Conditions for an energy difference from 2-RDM bounds: 8 electrons in 8 orbitals of the molecule CN(O)C=O

The molecule C₂H₅NO₂ (SMILES CN(O)C=O, with its heavy atoms numbered from the left). Bond lengths in Å: C1–N 1.43; N–C4 1.33; C4–O5 1.22; C1–H6, C1–H8 1.09. We keep 8 electrons in 8 localized RHF/6-31G* orbitals, and freeze the other 32. Filled in the mean field: 1 = σ(C1–N), 2 = σ(C1–H6), 3 = σ(C1–H8), 4 = π(C4–O5). Empty: 5 = π*(N–C4–O5), 6 = σ*(C1–N), 7 = σ*(C1–H6), 8 = σ*(C1–H8).

H = Σ h_pq E_pq + ½ Σ (pq|rs)(E_pq E_rs − δ_qr E_ps), where E_pq = a_p†a_q + b_p†b_q, and a and b annihilate up and down electrons. Our bounds are for this finite model, defined by these rounded integrals, with h_pq = h_qp, (pq|rs) = (qp|rs) = (rs|pq) and all others zero. Repulsion integrals under 15 were replaced by their mean field. All energies are in millihartree.
h11 = −3721, h22 = −3276, h33 = −3276, h44 = −2130, h55 = −1953, h66 = −2722, h77 = −2403, h88 = −2403, h12 = −130, h13 = −130, h16 = −159, h17 = −46, h18 = −46, h23 = −147, h24 = −6, h25 = −20, h26 = −72, h27 = −350, h28 = −58, h34 = 6, h35 = 20, h36 = −72, h37 = −58, h38 = −350, h45 = 60, h57 = 27, h58 = −27, h67 = −2, h68 = −2, h78 = 36
(11|11) = 784, (11|22) = 395, (11|33) = 395, (11|44) = 208, (11|55) = 319, (11|66) = 680, (11|77) = 400, (11|88) = 400, (22|22) = 699, (22|33) = 410, (22|44) = 143, (22|55) = 186, (22|66) = 441, (22|77) = 636, (22|88) = 414, (33|33) = 699, (33|44) = 143, (33|55) = 186, (33|66) = 441, (33|77) = 414, (33|88) = 636, (44|44) = 629, (44|55) = 473, (44|66) = 198, (44|77) = 143, (44|88) = 143, (55|55) = 518, (55|66) = 293, (55|77) = 187, (55|88) = 187, (66|66) = 663, (66|77) = 446, (66|88) = 446, (77|77) = 631, (77|88) = 418, (88|88) = 631
(16|16) = 163, (23|23) = 16, (26|26) = 24, (27|27) = 156, (28|28) = 20, (36|36) = 24, (37|37) = 20, (38|38) = 156, (45|45) = 119, (67|67) = 25, (68|68) = 25, (78|78) = 20
(11|12) = 15, (11|13) = 15, (11|16) = −78, (11|26) = 36, (11|27) = 88, (11|36) = 36, (11|38) = 88, (11|45) = −45, (11|67) = 15, (11|68) = 15, (11|78) = −26, (22|12) = 15, (22|16) = 81, (22|17) = 23, (22|23) = 20, (22|25) = 20, (22|37) = 29, (22|38) = 95, (22|45) = −21, (22|67) = 15, (22|68) = −25, (33|13) = 15, (33|16) = 81, (33|18) = 23, (33|23) = 20, (33|27) = 95, (33|28) = 29, (33|35) = −20, (33|45) = −21, (33|67) = −25, (33|68) = 15, (44|16) = −29, (44|45) = 113, (55|16) = −62, (55|27) = 20, (55|38) = 20, (55|45) = −25, (66|16) = −20, (66|26) = 24, (66|27) = 107, (66|36) = 24, (66|38) = 107, (66|45) = −39, (66|78) = −21, (77|16) = 83, (77|17) = 17, (77|25) = 18, (77|37) = 21, (77|38) = 99, (77|45) = −21, (77|68) = −18, (88|16) = 83, (88|18) = 17, (88|27) = 99, (88|28) = 21, (88|35) = −18, (88|45) = −21, (88|67) = −18
(12|26) = 15, (13|36) = 15, (16|27) = 35, (16|38) = 35, (17|67) = 16, (18|68) = 16, (23|28) = 16, (23|37) = 16, (26|67) = 20, (27|38) = 41, (28|78) = 17, (36|68) = 20, (37|78) = 17

Let Δ be the energy of the lowest doublet with 9 electrons less that of the lowest singlet with 8, which is the energy of attaching an electron within these orbitals. The difference of two lower bounds only estimates Δ. A rigorous window takes each lower bound against the other state's upper bound, so its width is the sum of the two gaps. Which conditions narrow it? The variational 2-RDM (two-electron reduced density matrix) lower bound, or bootstrap, is a semidefinite program. Its unknowns are the one- and two-body moments (expectation values), and it minimizes ⟨H⟩ under conditions that the true state meets. The moments that it finds, the minimizer, need not be those of any state. They can be taken real, and averaged over spin rotations. For an open shell, averaging over rotations makes the program smaller but the bound weaker. We start with the sum rules ⟨N⟩ = 8, ⟨E_pq N⟩ = 8⟨E_pq⟩ and ⟨S²⟩ = 0 for the singlet, or ⟨N⟩ = 9, ⟨E_pq N⟩ = 9⟨E_pq⟩ and ⟨S²⟩ = ¾ for the doublet, and with ⟨O†O⟩ ≥ 0 for every O that removes two electrons (the P condition), adds two (Q) or moves one (G). At each step we try further conditions, going on to larger ones, up to a limit, if none gains much. We shortlist them by their results, and from that list keep for both states the cheapest that narrows the window at least two thirds as much as the best. Where a cost differs between the states we give the larger.

For orbital 1, say, α1 = a1†a1, β1 = b1†b1, α1′ = 1 − α1, n1 = E11, m1 = 2 − n1, q1 = n1 − 1, S1 is its spin, and z1, s1 and d1 project on zero, single and double occupation. Numbers are computed in floating point unless they are called proved. Proved bounds are rounded outwards. Unproved energies and gains can be off by 1 in their last digit, as we round them so that they add up. Working uses the printed numbers, an expectation value given without working uses the unrounded moments, and a 0 may be a small number rounded.

The upper bounds come from trial states. Their main configurations are given as the number of electrons in each orbital, with their weights rounded down.
With 8 electrons, the lowest singlet eigenvector is at −15312.953, with 22220000 95.9%, 22202000 1.4%, 20220020 0.76%, 22020002 0.76%, 02220200 0.56%, 22211000 0.16%.
With 9 electrons, the lowest doublet eigenvector is at −15056.899, with 22221000 95.3%, 20221020 0.74%, 22021002 0.74%, 12221100 0.62%, 02221200 0.56%, 22220010 0.51%.
They put Δ at 256.054.

Step 1. P, Q and G leave gaps of 2.316 and 2.551. So the difference of the two lower bounds has an error of −0.235, and the window on Δ has width 4.867.

We look at the singlet. We show a few of the moments, rounded, in units of 10⁻⁵. We mostly pick ones that differ a lot from the trial state's, or that a test below depends on.
moment | meaning | trial state | minimizer
d6 | σ*(C1–N) doubly occupied | 613 | 724
m1m4 | holes in σ(C1–N) times holes in π(C4–O5) | 51 | 2808
m1n5 | holes in σ(C1–N) times electrons in π*(N–C4–O5) | 52 | 2816
m4n6 | holes in π(C4–O5) times electrons in σ*(C1–N) | 52 | 2351
S1·S6 | spin correlation of σ(C1–N) and σ*(C1–N) | −103 | −88
E61² | a pair from σ(C1–N) to σ*(C1–N) | −15219 | −15824
E62² | a pair from σ(C1–H6) to σ*(C1–N) | −1980 | −4153
Against the trial state, the minimizer changes the terms of H that move no electrons by +3.07. Among the others, it saves most on moving a pair from σ(C1–N) to σ*(C1–N) (−0.99), then a pair from σ(C1–H6) to σ*(C1–N) (−0.52), then a pair from σ(C1–H8) to σ*(C1–N) (−0.52).
With K = n5 + n6 + n7 + n8 electrons excited, ⟨K(K − 1)⟩/⟨K⟩ would be 1 for double excitations alone. It is 1.04 in the trial state and 2.70 in the minimizer, whose excitations come in larger bunches.

To find the numbered tests, we scan thousands of simple inequalities at the minimizer, and pick a few that it breaks, favouring short ones with a large estimated gain.

(1) An odd number of electrons in σ(C1–N) leaves a net spin. With Y = m1 − 1 and T = S1 + 2 S6, Y + 2Tz is odd, so its square is at least 1, and averaging over rotations gives 3Y² + 4T² ≥ 3.
⟨Y²⟩ = ⟨1 − m1 + 2 z1⟩ = 100000 − 1474 + 2(642) = 99810
⟨T²⟩ = ⟨¾ s1 + 3 s6 + 4 S1·S6⟩ = ¾(190) + 3(84) + 4(−88) = 42.5
⟨3Y² + 4T² − 3⟩ = 3(99810) + 4(42.5) − 300000 = −400, which is impossible. The trial state gives 8.9.

We look at the doublet.
moment | meaning | trial state | minimizer
q5 | excess electrons in π*(N–C4–O5) | −722 | −1119
m1m2 | holes in σ(C1–N) times holes in σ(C1–H6) | 121 | 1012
m1m3 | holes in σ(C1–N) times holes in σ(C1–H8) | 121 | 1012
m2n7 | holes in σ(C1–H6) times electrons in σ*(C1–H6) | 3398 | 3719
E62² | a pair from σ(C1–H6) to σ*(C1–N) | −1599 | −4094
Against the trial state, the minimizer changes the terms of H that move no electrons by +4.16. Among the others, it saves most on moving a pair from σ(C1–H6) to σ*(C1–N) (−0.60), then a pair from σ(C1–H8) to σ*(C1–N) (−0.60), then a pair from σ(C1–H6) to σ*(C1–H8) (−0.59).

Erdahl's T1 condition is ⟨O†O + OO†⟩ ≥ 0 for any sum O of products of three annihilators. The three-body terms cancel.
(2) This tests the amplitude for moving a pair from σ*(C1–H6) to σ*(C1–H8) with the T1 operators u = a2a7b7, v = a2a6b6 and w = a2a8b8, writing (u,v) for ⟨u†v + vu†⟩.
(u,u) = ⟨α2α7β7 + α2′α7′β7′⟩ = ⟨½ m2 + d7 − ½ m2n7⟩ = ½(1987) + 864 − ½(3719) = −2, which is already impossible
(v,v) = ⟨α2α6β6 + α2′α6′β6′⟩ = ⟨½ m2 + d6 − ½ m2n6⟩ = ½(1987) + 705 − ½(1018) = 1189.5
(w,w) = ⟨α2α8β8 + α2′α8′β8′⟩ = ⟨½ m2 + d8 − ½ m2n8⟩ = ½(1987) + 864 − ½(804) = 1455.5
(u,v) = ⟨a7†b7†b6a6⟩ = ⟨½ E76²⟩ = ½(439) = 219.5
(u,w) = ⟨a8†b8†b7a7⟩ = ⟨½ E87²⟩ = ½(785) = 392.5
(v,w) = ⟨a8†b8†b6a6⟩ = ⟨½ E86²⟩ = ½(439) = 219.5
For O = 6u − v − w, (O,O) = 36(−2) + 1189.5 + 1455.5 − 12(219.5) − 12(392.5) + 2(219.5) = −4332, which is impossible. The trial state gives 1807.

(3) X = m4 − q5, or 3 less the electrons in π(C4–O5) and π*(N–C4–O5), takes integer values, so X² ≥ X.
⟨X⟩ = ⟨m4 − q5⟩ = 393 − (−1119) = 1512
⟨X²⟩ = ⟨1 + m4 + 2 z4 − s5 − 2 m4q5⟩ = 100000 + 393 + 2(31) − 98221 − 2(392) = 1450
⟨½X(X − 1)⟩ = ½(1450) − ½(1512) = −31, which is impossible. The trial state gives 0.4.

T2 is like T1, but for products of a creator followed by two annihilators. Braces limit O to some orbitals. Three sets in braces give the orbitals for each of O's three factors. Doublet or quartet limits O to that spin. We can ask that a few orbitals have a positive reduced density matrix, with only the electron numbers and spins that the other orbitals can complete. Its higher moments are new unknowns, shared with any other condition on those orbitals.
A condition's cost is its number of Lagrange multipliers: one for an equation or inequality, and r(r + 1)/2 for each spin block with r rows, which makes 6304 for P, Q and G. Its gain is the rise in the bound when we add it and solve again.
To search for good orbitals for a type of condition, we estimate the gains of many choices for one state, solve with up to three of the most promising, and list the best for that state. Other candidates may just take the orbitals of a numbered test. In all we solve with 14 conditions, and list 9.
condition | cost | singlet's gain | doublet's gain | error | width
(2) with any coefficients | 6 | 0.197 | 0.237 | −0.195 | 4.433
density matrix of {4,5} | 15 | 0.000 | 0.084 | −0.151 | 4.783
(3) for every choice of orbitals | 28 | 0.000 | 0.084 | −0.151 | 4.783
(1) for every choice of orbitals | 56 | 0.057 | 0.019 | −0.273 | 4.791
density matrix of {2,3,7} | 105 | 0.357 | 0.409 | −0.183 | 4.101
T1 on {1,6}{4,5}{1,4,5} | 115 | 0.198 | 0.028 | −0.405 | 4.641
T1 on {2,6,7,8} | 220 | 0.297 | 0.361 | −0.171 | 4.209
quartet T2 on {2,3,7,8} | 300 | 0.482 | 0.373 | −0.344 | 4.012
T1 on {7,8}{1,6,7,8}{2,3,7,8} | 673 | 0.480 | 0.745 | +0.030 | 3.642
We keep quartet T2 on {2,3,7,8}, and the gaps become 1.834 and 2.178. The window is narrower, but the two errors cancel less well than before.

Step 2. The doublet has the larger gap.
moment | meaning | trial state | minimizer
q5 | excess electrons in π*(N–C4–O5) | −722 | −1055
m1m2 | holes in σ(C1–N) times holes in σ(C1–H6) | 121 | 1030
m4q5 | holes in π(C4–O5) times excess electrons in π*(N–C4–O5) | 341 | 384
S1·S5 | spin correlation of σ(C1–N) and π*(N–C4–O5) | −1 | −229
E62² | a pair from σ(C1–H6) to σ*(C1–N) | −1599 | −3681

The negative eigenvalues of the whole T1 matrix, over spin orbitals, add up to −11988 in those units, with most weight on products of the orbitals 156 (6%), 257 (5%), 358 (5%) and 267 (5%). Those of T2 add up to −51810, led by 5†27 (2%), 5†38 (2%), 1†27 (2%) and 1†38 (2%).

(4) This tests the amplitude for moving an electron from π(C4–O5) to π*(N–C4–O5) with the T1 operators u = a4a5b5 and v = a4b4a5.
(u,u) = ⟨α4α5β5 + α4′α5′β5′⟩ = ⟨½ + ½ q5 − ½ s5 − ½ m4q5⟩ = 50000 + ½(−1055) − ½(98283) − ½(384) = 139
(v,v) = ⟨α4β4α5 + α4′β4′α5′⟩ = ⟨½ − ½ m4 + ½ q5 + z4 − ½ m4q5⟩ = 50000 − ½(385) + ½(−1055) + 27 − ½(384) = 49115
(u,v) = ⟨b5†b4α4′ − b5†b4α5⟩ = ⟨−½ E54n5 + ½ E54m4⟩ = −½(5681) + ½(−3) = −2842
For O = 17u + v, (O,O) = 289(139) + 49115 + 34(−2842) = −7342, which is impossible. The trial state gives 188.

T2′ extends T2 by letting each of its two squares add its own single annihilators, on any of the same orbitals, to O.
We solve with 20 conditions, and list 11.
condition | cost | singlet's gain | doublet's gain | error | width
(4) with any coefficients | 3 | 0.001 | 0.064 | −0.281 | 3.947
(4) for every choice of orbitals | 56 | 0.001 | 0.063 | −0.282 | 3.948
density matrix of {1,2,7} | 105 | 0.095 | 0.138 | −0.301 | 3.779
quartet T1 on {1,2,3,6,7,8} | 210 | 0.159 | 0.098 | −0.405 | 3.755
T1 on {4,5}{4,5,6}{1,2,4,5,8} | 520 | 0.183 | 0.082 | −0.445 | 3.747
T1 on {3,6}{1,3,7,8}{1,6,7,8} | 573 | 0.296 | 0.416 | −0.224 | 3.300
T2′ on {1,2,6} | 606 | 0.090 | 0.053 | −0.381 | 3.869
T2 on {1,2,7}†{1,7}{2,6,7} | 681 | 0.095 | 0.111 | −0.328 | 3.806
T1 on {1,2,6,7,8} | 875 | 0.332 | 0.465 | −0.211 | 3.215
T1 on {1,2,3,6}{1,6,7,8}{1,6,7,8} | 1411 | 0.593 | 0.858 | −0.079 | 2.561
T2′ on {1,2,6,7}†{2,6}{1,2,7} | 1588 | 0.187 | 0.159 | −0.372 | 3.666
We keep T1 on {1,2,3,6}{1,6,7,8}{1,6,7,8}, and the gaps become 1.241 and 1.320.

Step 3. The doublet has the larger gap. The unit is now 10⁻⁴.
moment | meaning | trial state | minimizer
q5 | excess electrons in π*(N–C4–O5) | −72 | −98
n6n7 | electrons in σ*(C1–N) times electrons in σ*(C1–H6) | 12 | 46
n6n8 | electrons in σ*(C1–N) times electrons in σ*(C1–H8) | 12 | 46
E75 | an electron from π*(N–C4–O5) to σ*(C1–H6) | −715 | −789
E72E83 | electrons from σ(C1–H6) to σ*(C1–H6) and from σ(C1–H8) to σ*(C1–H8) | −627 | −683

We solve with 20 conditions, and list 11. From a long list like this one we also drop some at random, but never the best of all for that state.
condition | cost | singlet's gain | doublet's gain | error | width
T1 on {2,3,5,7,8} | 875 | 0.034 | 0.210 | +0.097 | 2.317
density matrix of {2,5,7,8} | 945 | 0.058 | 0.145 | +0.008 | 2.358
quartet T2 on {1,2,4,5,7} | 1275 | 0.179 | 0.047 | −0.211 | 2.335
quartet T2 on {2,3,5,7,8} | 1275 | 0.161 | 0.239 | −0.001 | 2.161
T2 on {1,2,3,5,7,8}†{3,8}{3,5,8} | 1347 | 0.052 | 0.093 | −0.038 | 2.416
density matrices of {2,5,7,8} and {3,4,5,8} | 1890 | 0.186 | 0.265 | 0.000 | 2.110
T1 on {2,3,4,5,7,8} | 2695 | 0.176 | 0.269 | +0.014 | 2.116
T2 on {1,2,3,5,7,8}†{2,3,7}{3,7,8} | 4236 | 0.165 | 0.165 | −0.079 | 2.231
quartet T2 on {2,3,5,7,8}†{1,3,5,6,7,8}{2,3,5,6,7,8} | 5565 | 0.228 | 0.414 | +0.107 | 1.919
T1 on {2,3,4,5,6,7,8} | 6958 | 0.387 | 0.370 | −0.096 | 1.804
T2 on {2,3,5,7,8}†{1,7,8}{1,2,3,6} | 8210 | 0.153 | 0.116 | −0.116 | 2.292
We keep quartet T2 on {2,3,5,7,8}†{1,3,5,6,7,8}{2,3,5,6,7,8}, and the gaps become 1.013 and 0.906. The window is narrower, but the two errors cancel less well than before.

Step 4. The singlet has the larger gap.
moment | meaning | trial state | minimizer
m1m4 | holes in σ(C1–N) times holes in π(C4–O5) | 5 | 276
m1n5 | holes in σ(C1–N) times electrons in π*(N–C4–O5) | 5 | 280
m4n6 | holes in π(C4–O5) times electrons in σ*(C1–N) | 5 | 270
E54² | a pair from π(C4–O5) to π*(N–C4–O5) | −2418 | −2438
E61² | a pair from σ(C1–N) to σ*(C1–N) | −1522 | −1569
⟨K(K − 1)⟩/⟨K⟩ is 2.18, against 1.04 in the trial state.

(5) An odd number of electrons in σ(C1–N), π(C4–O5) and σ*(C1–N) leaves a net spin. With Y = m1 + m4 − 2 n5 − n6 + 1 and T = S1 + S4 + S6, Y + 2Tz is odd, so 3Y² + 4T² ≥ 3.
⟨Y²⟩ = ⟨1 + 3 m1 + 3 m4 − n6 + 2 z1 + 2 z4 + 8 d5 + 2 d6 + 2 m1m4 − 4 m1n5 − 2 m1n6 − 4 m4n5 − 2 m4n6 + 4 n5n6⟩ = 9966
⟨T²⟩ = ⟨¾ s1 + ¾ s4 + ¾ s6 + 2 S1·S4 + 2 S1·S6 + 2 S4·S6⟩ = 16
⟨3Y² + 4T² − 3⟩ = 3(9966) + 4(16) − 30000 = −38, which is impossible. The trial state gives 12.7. Mixing in 38/50.7 ≈ 75% of the trial state would repair it, so alone it can close at most that much of the gap.

(6) This tests the amplitude for moving a pair from π(C4–O5) to π*(N–C4–O5) with the T1 operators u = a1a5b5 and v = a1a4b4.
(u,u) = ⟨α1α5β5 + α1′α5′β5′⟩ = ⟨½ m1 + d5 − ½ m1n5⟩ = ½(142) + 152 − ½(280) = 83
(v,v) = ⟨α1α4β4 + α1′α4′β4′⟩ = ⟨1 − ½ m1 − m4 + z4 + ½ m1m4⟩ = 10000 − ½(142) − 321 + 151 + ½(276) = 9897
(u,v) = ⟨a5†b5†b4a4⟩ = ⟨½ E54²⟩ = ½(−2438) = −1219
For O = 8u + v, (O,O) = 64(83) + 9897 + 16(−1219) = −4295, which is impossible. The trial state gives 4042.

We solve with 11 conditions, and list 9.
condition | cost | singlet's gain | doublet's gain | error | width
(5) alone | 1 | 0.007 | 0.000 | +0.100 | 1.912
T1 on {1}{4,5}{4,5} | 11 | 0.149 | 0.000 | −0.042 | 1.770
density matrix of {1,4,5} | 105 | 0.324 | 0.041 | −0.176 | 1.554
(6) for every choice of orbitals | 336 | 0.143 | 0.000 | −0.036 | 1.776
T2 on {1,4,5}†{4,5}{1,4,5,6} | 786 | 0.297 | 0.010 | −0.180 | 1.612
density matrix of {1,4,5,6} | 945 | 0.392 | 0.060 | −0.225 | 1.467
density matrix of {1,2,6,7} | 945 | 0.074 | 0.082 | +0.115 | 1.763
quartet T1 | 1596 | 0.031 | 0.013 | +0.089 | 1.875
T1 on {1,2,3,4,5,6,7} | 6958 | 0.285 | 0.158 | −0.020 | 1.476
We keep the density matrix of {1,4,5}, and the gaps become 0.689 and 0.865. The window is narrower, but the two errors cancel less well than before.

Step 5. The doublet has the larger gap.
moment | meaning | trial state | minimizer
m1n7 | holes in σ(C1–N) times electrons in σ*(C1–H6) | 13 | 45
n6n7 | electrons in σ*(C1–N) times electrons in σ*(C1–H6) | 12 | 47
n6n8 | electrons in σ*(C1–N) times electrons in σ*(C1–H8) | 12 | 47
E75 | an electron from π*(N–C4–O5) to σ*(C1–H6) | −715 | −763
E72E83 | electrons from σ(C1–H6) to σ*(C1–H6) and from σ(C1–H8) to σ*(C1–H8) | −627 | −667

We solve with 6 conditions, and list 4.
condition | cost | singlet's gain | doublet's gain | error | width
density matrix of {1,2,6,7} | 945 | 0.069 | 0.087 | −0.158 | 1.398
quartet T1 | 1596 | 0.033 | 0.016 | −0.193 | 1.505
T1 on {1,2,3,5,6,7,8} | 6958 | 0.320 | 0.352 | −0.144 | 0.882
T2 on {1,2,3,6,7,8}†{1,2,6}{1,2,6,7,8} | 9486 | 0.070 | 0.076 | −0.170 | 1.408
We keep T1 on {1,2,3,5,6,7,8}, and the gaps become 0.369 and 0.513.

In one more step we find no promising test that differs much from the earlier ones. We solve with 8 conditions, but the one that we would keep narrows the window by only 7%. We stop without it.

For comparison, P, Q and G would leave 0.533 and 0.574 with all of T1 at a cost of 15792, or 0.025 and 0.061 with all of T2′ at a cost of 164856.

For the member of the multiplet with Sz = S, which S₊ annihilates, instead of the average over rotations, P, Q and G alone would cost 18200 and leave an energy gap of 1.878 for the doublet.

For the conditions that we kept, the Lagrange multipliers write H as a constant plus terms with nonnegative expectation values (a sum-of-squares certificate, too long to print). Rounding them and the trial states, checking in exact arithmetic and rounding the result outwards proves −15313.323 ≤ E(singlet) ≤ −15312.953 and −15057.412 ≤ E(doublet) ≤ −15056.898.
So 255.541 ≤ Δ ≤ 256.425.